A Jastrow factor for the transverse-field Ising model on a tree of five sites

Each site has a spin ½ with Pauli matrices X, Y, Z, and a string is a product of these. Enclose the lowest eigenvalue E₀ of
  (a) H = Z₁Z₂ + Z₂Z₃ + 3Z₂Z₄ − Z₄Z₅ − X₁ − X₂ − X₃ − 2X₄ − 2X₅
  (b) H = 3Z₁Z₂ + Z₂Z₃ + Z₂Z₄ + 3Z₄Z₅ − 4X₁ − 5X₂ − 5X₃ − 2X₄ − 2X₅

Bounds are rounded outwards (lower ones down, upper ones up). Percentages come from the rounded numbers as printed.

(a) Call a bond broken if its ZZ term is positive, and let ψ be the product of a factor x for each broken bond. No off-diagonal element of H is positive, so the least value of Hψ/ψ is a lower bound (Barta). Flipping a spin multiplies ψ by x for each of its bonds that breaks, and by 1/x for each that heals. Divide the size of each ZZ coupling into shares for its first and second site. Then Hψ/ψ is a sum over sites of a field term, the coefficient of X times those factors, and a bond term, the shares of the broken bonds minus those of the others. Each site can be minimized separately. Take
bond | x | shares of its two sites
1–2 | 3/5 | 3/4, 1/4
2–3 | 3/5 | 1/2, 1/2
2–4 | 3/5 | 3/2, 3/2
4–5 | 3/4 | 1/2, 1/2
Each line names a site's bonds, and gives its field term plus its bond term for every pattern, in binary order with 1 for broken (00, 01, 10, 11 for two bonds):
  site 1 (1–2), x = (3/5), shares (3/4): −3/5 − 3/4, −5/3 + 3/4; least −27/20
  site 2 (1–2, 2–3, 2–4), x = (3/5, 3/5, 3/5), shares (1/4, 1/2, 3/2): −27/125 − 9/4, −3/5 + 3/4, −3/5 − 5/4, −5/3 + 7/4, −3/5 − 7/4, −5/3 + 5/4, −5/3 − 3/4, −125/27 + 9/4; least −1233/500
  site 3 (2–3), x = (3/5), shares (1/2): −3/5 − 1/2, −5/3 + 1/2; least −7/6
  site 4 (2–4, 4–5), x = (3/5, 3/4), shares (3/2, 1/2): −9/10 − 2, −8/5 − 1, −5/2 + 1, −40/9 + 2; least −29/10
  site 5 (4–5), x = (3/4), shares (1/2): −3/2 − 1/2, −8/3 + 1/2; least −13/6
So E₀ ≥ −27/20 − 1233/500 − 7/6 − 29/10 − 13/6 = −7537/750 ≥ −10.0494.

For an upper bound, start from the state with X₁ = X₂ = X₃ = X₄ = X₅ = 1. With c = cos θ and s = sin θ, U = exp(iθG/2) has U†PU = cP + i·sPG if P anticommutes with G. Apply U in turn for
  G = Z₂Y₄, c₁ = 21/29, s₁ = −20/29
  G = Z₂Y₃, c₂ = 15/17, s₂ = −8/17
  G = Y₁Z₂, c₃ = 15/17, s₃ = −8/17
  G = Z₄Y₅, c₄ = 24/25, s₄ = 7/25
Only products of the fixed strings have nonzero means in the starting state, so ⟨Z₁Z₂⟩ = s₃ = −8/17, ⟨Z₂Z₃⟩ = s₂ = −8/17, ⟨Z₂Z₄⟩ = s₁ = −20/29, ⟨Z₄Z₅⟩ = s₄ = 7/25, ⟨X₁⟩ = c₃ = 15/17, ⟨X₂⟩ = c₁c₂c₃ = 4725/8381, ⟨X₃⟩ = c₂ = 15/17, ⟨X₄⟩ = c₁c₄ = 504/725, ⟨X₅⟩ = c₄ = 24/25. This gives ⟨H⟩ = −8/17 − 8/17 + 3·(−20/29) − 7/25 − 15/17 − 4725/8381 − 15/17 − 2·(504/725) − 2·(24/25) ≤ −8.9289.

Hence −10.0494 ≤ E₀ ≤ −8.9289, a gap of 13% of the trial energy's depth below the spectrum's mean (at 0). Numerically (uncertified) E₀ ≈ −9.0102, so the lower bound has 93% of the slack.

(b) Take
bond | x | shares of its two sites
1–2 | 3/4 | 5/4, 7/4
2–3 | 7/8 | 1/2, 1/2
2–4 | 7/8 | 3/4, 1/4
4–5 | 1/2 | 3/2, 3/2
The site terms are
  site 1 (1–2), x = (3/4), shares (5/4): −3 − 5/4, −16/3 + 5/4; least −17/4
  site 2 (1–2, 2–3, 2–4), x = (3/4, 7/8, 7/8), shares (7/4, 1/2, 3/4): −735/256 − 3, −15/4 − 3/2, −15/4 − 2, −240/49 − 1/2, −245/48 + 1/2, −20/3 + 2, −20/3 + 3/2, −1280/147 + 3; least −1503/256
  site 3 (2–3), x = (7/8), shares (1/2): −35/8 − 1/2, −40/7 + 1/2; least −73/14
  site 4 (2–4, 4–5), x = (7/8, 1/2), shares (1/4, 3/2): −7/8 − 7/4, −7/2 + 5/4, −8/7 − 5/4, −32/7 + 7/4; least −79/28
  site 5 (4–5), x = (1/2), shares (3/2): −1 − 3/2, −4 + 3/2; least −5/2
So E₀ ≥ −17/4 − 1503/256 − 73/14 − 79/28 − 5/2 ≥ −20.6569.

For an upper bound, take these blocks side by side (unnormalized, with Z = 1 on ↑):
  3|↑↑⟩ + 4|↑↓⟩ + 4|↓↑⟩ + 3|↓↓⟩ on sites 1 and 2, with ⟨X₁⟩ = ⟨X₂⟩ = 24/25, ⟨Z₂⟩ = 0, ⟨Z₁Z₂⟩ = −7/25
  |↑⟩ + |↓⟩ on site 3, with ⟨X₃⟩ = 1, ⟨Z₃⟩ = 0
  |↑↑⟩ + 2|↑↓⟩ + 2|↓↑⟩ + |↓↓⟩ on sites 4 and 5, with ⟨X₄⟩ = ⟨X₅⟩ = 4/5, ⟨Z₄⟩ = 0, ⟨Z₄Z₅⟩ = −3/5
A term's mean is the product of its parts' means in the blocks. This gives ⟨H⟩ = 3·(−7/25) + 3·(−3/5) − 4·(24/25) − 5·(24/25) − 5 − 2·(4/5) − 2·(4/5) = −19.48.

Hence −20.6569 ≤ E₀ ≤ −19.48, a gap of 6.0% of the trial energy's depth below the spectrum's mean (at 0). Numerically E₀ ≈ −19.6268, so the lower bound has 88% of the slack.